Bounds on the spin states of a linear bridge between formally e_g¹ and e_g² ions

The cluster has five orbitals and five electrons, with model parameters in eV:
- ion A: orbitals z² and x²−y² at ε = 2, with x²−y² raised by 1; U = 6, J = 1
- ligand L: orbital z at ε = 0; no interaction
- ion B: orbitals z² and x²−y² at ε = −5.5, with x²−y² raised by 1; U = 6, J = 1
Each atom has Σ εᵢnᵢ + U Σ nᵢ↑nᵢ↓, plus Kanamori's (U − 5J/2)nᵢnⱼ − 2J Sᵢ·Sⱼ + J(c†ᵢ↑c†ᵢ↓cⱼ↓cⱼ↑ + h.c.) for each pair of its orbitals. The hopping −t Σσ (c†ᵢσ cⱼσ + h.c.) has t = 0.6 for A(z²)–L(z) and B(z²)–L(z).

E(S) is this finite model's lowest energy with total spin S, measured from −5 eV, the rounded minimum without hopping. Which spin is lowest, and how much of the Hilbert space does a proof need?

Bounds are rounded outwards (lower ones down, upper ones up, after a tiny safety margin that can shift even round values). Unless stated otherwise, differences and percentages come from the printed numbers, and those marked ≤ are rounded up.

Write n(s) for an atom with n electrons and spin s. The atomic multiplets used below are
- A: 0(0) at 0; 1(1/2) at 2; 2(0) at 9.586 and 12.414; 3(1/2) at 21; 4(0) at 36
- L: 0 for any filling
- B: 1(1/2) at −4.5; 2(1) at −7; 2(0) at −5; 3(1/2) at −2.5

Sort the states of spin S into classes by the multiplet on each atom. If a state's parts have lengths xₖ, then ⟨H⟩ ≥ Σ fₖxₖ² − 2Σ τₖₗxₖxₗ, where fₖ is class k's atomic energy and τₖₗ, for l < k, is the norm of the hopping between two classes. So this comparison matrix's lowest eigenvalue bounds E(S) from below. H also conserves the parity of the electron count in each of {A(z²), L(z), B(z²)}, A(x²−y²) and B(x²−y²), so each parity sector can have its own matrix, and E(S) is at least the least of their bounds. Numerically a lowest state lies in (even, even, odd) for S = 1/2 and 3/2. There the matrix has 16 classes for S = 1/2 and six classes for S = 3/2.

class | A L B | f | τ to earlier rows, S = 1/2 | τ to earlier rows, S = 3/2 | x² at the bound, S = 1/2 | true weight
1 | 1(1/2) 2(0) 2(1) | 0 | – | – | 0.969 | 0.974
2 | 1(1/2) 2(0) 2(0) | 2 | – | no such state | 0.002 | <10⁻⁵
3 | 0(0) 2(0) 3(1/2) | 2.5 | – | no such state | 0.002 | 0.001
4 | 1(1/2) 1(1/2) 3(1/2) | 4.5 | 0.600 to 1, 0.600 to 2, 0.849 to 3 | 0.600 to 1 | 0.021 | 0.019
5 | 2(0) 1(1/2) 2(1) | 7.586 | 0.554 to 1 | 0.554 to 1 | 0.005 | 0.005
6 | 2(0) 1(1/2) 2(0) | 9.586 | 0.554 to 2 | no such state | 0.00001 | <10⁻⁵
7 | 2(0) 2(0) 1(1/2) | 10.086 | 0.735 to 5, 0.424 to 6 | no such state | 0.00003 | 0.00003
8 | 2(0) 1(1/2) 2(1) | 10.414 | 0.230 to 1 | 0.230 to 1 | 0.0005 | 0.0005
9 | 2(0) 0(0) 3(1/2) | 12.086 | 0.784 to 4, 0.735 to 5, 0.424 to 6 | no such state | 0.0002 | 0.0001
10 | 2(0) 1(1/2) 2(0) | 12.414 | 0.230 to 2 | no such state | <10⁻⁵ | <10⁻⁵
11 | 2(0) 2(0) 1(1/2) | 12.914 | 0.735 to 8, 0.424 to 10 | no such state | <10⁻⁵ | <10⁻⁵
12 | 2(0) 0(0) 3(1/2) | 14.914 | 0.325 to 4, 0.735 to 8, 0.424 to 10 | no such state | 0.00002 | 0.00001
13 | 3(1/2) 0(0) 2(1) | 19 | 0.230 to 5, 0.554 to 8 | 0.230 to 5, 0.554 to 8 | <10⁻⁵ | <10⁻⁵
14 | 3(1/2) 0(0) 2(0) | 21 | 0.230 to 6, 0.554 to 10 | no such state | <10⁻⁵ | <10⁻⁵
15 | 3(1/2) 1(1/2) 1(1/2) | 21.5 | 0.325 to 7, 0.784 to 11, 0.600 to 13, 0.600 to 14 | 0.600 to 13 | <10⁻⁵ | <10⁻⁵
16 | 4(0) 0(0) 1(1/2) | 36.5 | 0.849 to 15 | no such state | <10⁻⁵ | <10⁻⁵

With their entries unrounded, the matrices' lowest eigenvalues are at least −0.1337 and −0.1228. Next, keep all states below a cut in f. Alone they give an upper bound. Keeping their coupling to the rest, whose own block is replaced by floors from its comparison matrix, gives a lower bound. For S = 1/2 the cuts keep 1, 6, 16, 31 and 54 of 75 states. The last row is a verified diagonalization, and the others took 0.2 s in all.

method | E(1/2) | E(3/2)
classes by charge alone | ≥ −0.2856 | ≥ −0.1990
classes by multiplet | ≥ −0.1337 | ≥ −0.1228
classes by multiplet and parity | ≥ −0.1337 | ≥ −0.1228
cut at 1 eV | [−0.134, 0.001] | [−0.123, 0.001]
cut at 3 eV | [−0.134, 0.001] | [−0.123, 0.001]
cut at 6 eV | [−0.1336, −0.0823] | [−0.1228, −0.0786]
cut at 10 eV | [−0.1294, −0.1214] | [−0.1228, −0.1178]
cut at 16 eV | [−0.1286, −0.1285] | [−0.1228, −0.1227]
all states | [−0.12859, −0.12858] | [−0.12275, −0.12274]

For S = 1/2 the multiplet bound in the sector shown misses the last row's upper end by 0.00512 eV, or 4.0% of |E(1/2)|, which measures the gain from hopping. Making the true state's couplings between classes all negative accounts for 1% of the unrounded slack; that part is interference around loops of classes. The ground state is a doublet, as the same diagonalization puts the spins not shown at or above 5.999 eV, and the quartet is 5.83 to 5.85 meV higher. Given its upper bound, the rows down to classes by multiplet already exclude the other spin shown.

With every hopping scaled, the bound by multiplet and parity and a numerical eigenvector give these brackets.

factor | E(1/2) | E(3/2) | width/|E(1/2)|
0.25 | [−0.00788, −0.00786] | [−0.00784, −0.00783] | ≤0.26%
0.5 | [−0.03190, −0.03158] | [−0.03122, −0.03120] | 1.0%
1.5 | [−0.324, −0.297] | [−0.26918, −0.26897] | 9.1%
2 | [−0.625, −0.545] | [−0.46289, −0.46231] | 15%